Lower bounds from spin-reflection positivity for a 16-site piece of the square lattice in the attractive Hubbard model

The sites, with one orbital each, lie on a square grid:

     1   2
 3   4   5   6   7
 8       9      10
11  12  13  14  15
            16

The 18 nearest-neighbour bonds are 1–2, 3–4–5–6–7, 11–12–13–14–15, 1–4, 2–5, 3–8, 5–9, 7–10, 8–11, 9–13, 10–15 and 14–16. The Hamiltonian is H = −t Σ hᵢⱼ + U Σ nᵢ↑nᵢ↓, where hᵢⱼ = Σσ (c†ᵢσ cⱼσ + h.c.) hops along a bond. Here t = 1 and U = −6, so energies are in units of t.

E(N) is the lowest energy of this finite lattice model with N electrons. We certify E(4) and its even neighbours.

Bounds are rounded outwards (lower ones down, upper ones up), unless marked ≈. Differences and percentages come from the printed numbers.

Every multiplet of 4 electrons has a state with two of each spin. Its amplitudes form a 120×120 matrix W, indexed by the up and down occupations a and b. H acts as L(W) = TW + WT + D∘W, where T is the one-body operator for two spinless fermions, ∘ multiplies entries and D(a, b) = −6a·b. So D is minus a Gram matrix.

Replacing a Hermitian W by |W| can't raise that term and changes no other, so some lowest state has W₀ ⪰ 0 (Lieb). If W ≻ 0 and L(W) ⪰ eW, then E(4) tr(W₀W) = tr(W₀L(W)) ≥ e tr(W₀W). This matrix form of Barta's bound needs only 120×120 factorizations for 14,400 amplitudes. The one-electron levels are ±2.507, ±2.056, ±1.746, ±1.461, ±1.257, ±0.704, ±0.438 and ±0.196. W = 1 has L(W) = 2T − 12, so the lowest two give e ≈ 2×(−4.563) − 12 = −21.126. The best determinant found gives −14.33888 and a converged Lanczos vector −15.15821. Errors below are measured from the latter, as shares of the correlation energy between the two, 0.81933.

The matrix exp(−βT) is a number-projected BCS state, and multiplying its entries by exp(−gD), a Gutzwiller factor, keeps it positive. With tr W² = 1 and δ = 10⁻⁷ added to the diagonal, the largest e and the Rayleigh quotient bracket E(4) (a dash is below −100):

β | g = 0 | g = 0.05 | g = 0.1 | g = 0.2 | g = 0.3
0.15 | [−18.0, −13.8] | [−18.6, −13.5] | [−19.2, −13.2] | [−20.0, −12.7] | [−20.5, −12.3]
0.3 | [−17.8, −14.57] | [−16.9, −14.37] | [−17.6, −14.0] | [−18.9, −13.2] | [−19.8, −12.7]
0.4 | [−28, −14.56] | [−16.03, −14.62] | [−16.8, −14.37] | [−18.3, −13.6] | [−19.4, −12.9]
0.7 | [−99, −13.7] | [−26, −14.56] | [−16.08, −14.80] | [−17.0, −14.27] | [−18.4, −13.4]
1.5 | [–, −12.3] | [−38, −13.5] | [−22.2, −14.44] | [−17.4, −14.74] | [−17.4, −14.0]
3 | [–, −11.7] | [−46, −12.8] | [−28, −13.8] | [−20.4, −14.67] | [−18.7, −14.16]

The best lower bound here, at β = 0.4 and g = 0.05, errs by 106%, and the best upper bound, at β = 0.7 and g = 0.1, by 44%. Lanczos vectors grown from W = 1 needn't be positive, so δ is tuned for their lower bounds.

steps | least eigenvalue of W | δ | E(4) ≥ | error | E(4) ≤ | error
4 | 0.008 | 0.03 | −16.15 | 121% | −14.708 | 55%
8 | −0.02 | 0.1 | −17.21 | 250% | −15.025 | 16%
12 | −0.008 | 0.03 | −17.85 | 329% | −15.126 | 3.9%
16 | −0.007 | 0.1 | −19.31 | 507% | −15.1522 | 0.73%
24 | 3×10⁻⁴ | 0.001 | −15.69 | 65% | −15.15812 | 0.011%
32 | 4×10⁻⁴ | 10⁻⁴ | −15.219 | 7.4% | −15.15820 | 0.0012%

After 104 Lanczos steps, W's eigenvalues begin 0.704, 0.373, 0.287, 0.191 and 0.191. With δ = 10⁻⁹ it proves −15.15822 ≤ E(4) ≤ −15.15821, in 0.09 s. Other sectors go the same way.

N | size of W | free electrons | E(N) ≥ | E(N) ≤ | E(N) − E(N − 2)
2 | 16 | −5.014 | −7.7392 | −7.7391 | –
4 | 120 | −9.126 | −15.1583 | −15.1582 | [−7.4192, −7.4190]
6 | 560 | −12.618 | −22.2627 | −22.2626 | [−7.1045, −7.1043]

So at N = 4 the next pair costs 0.3145 to 0.3149 more than the last, against 0.620 for free electrons.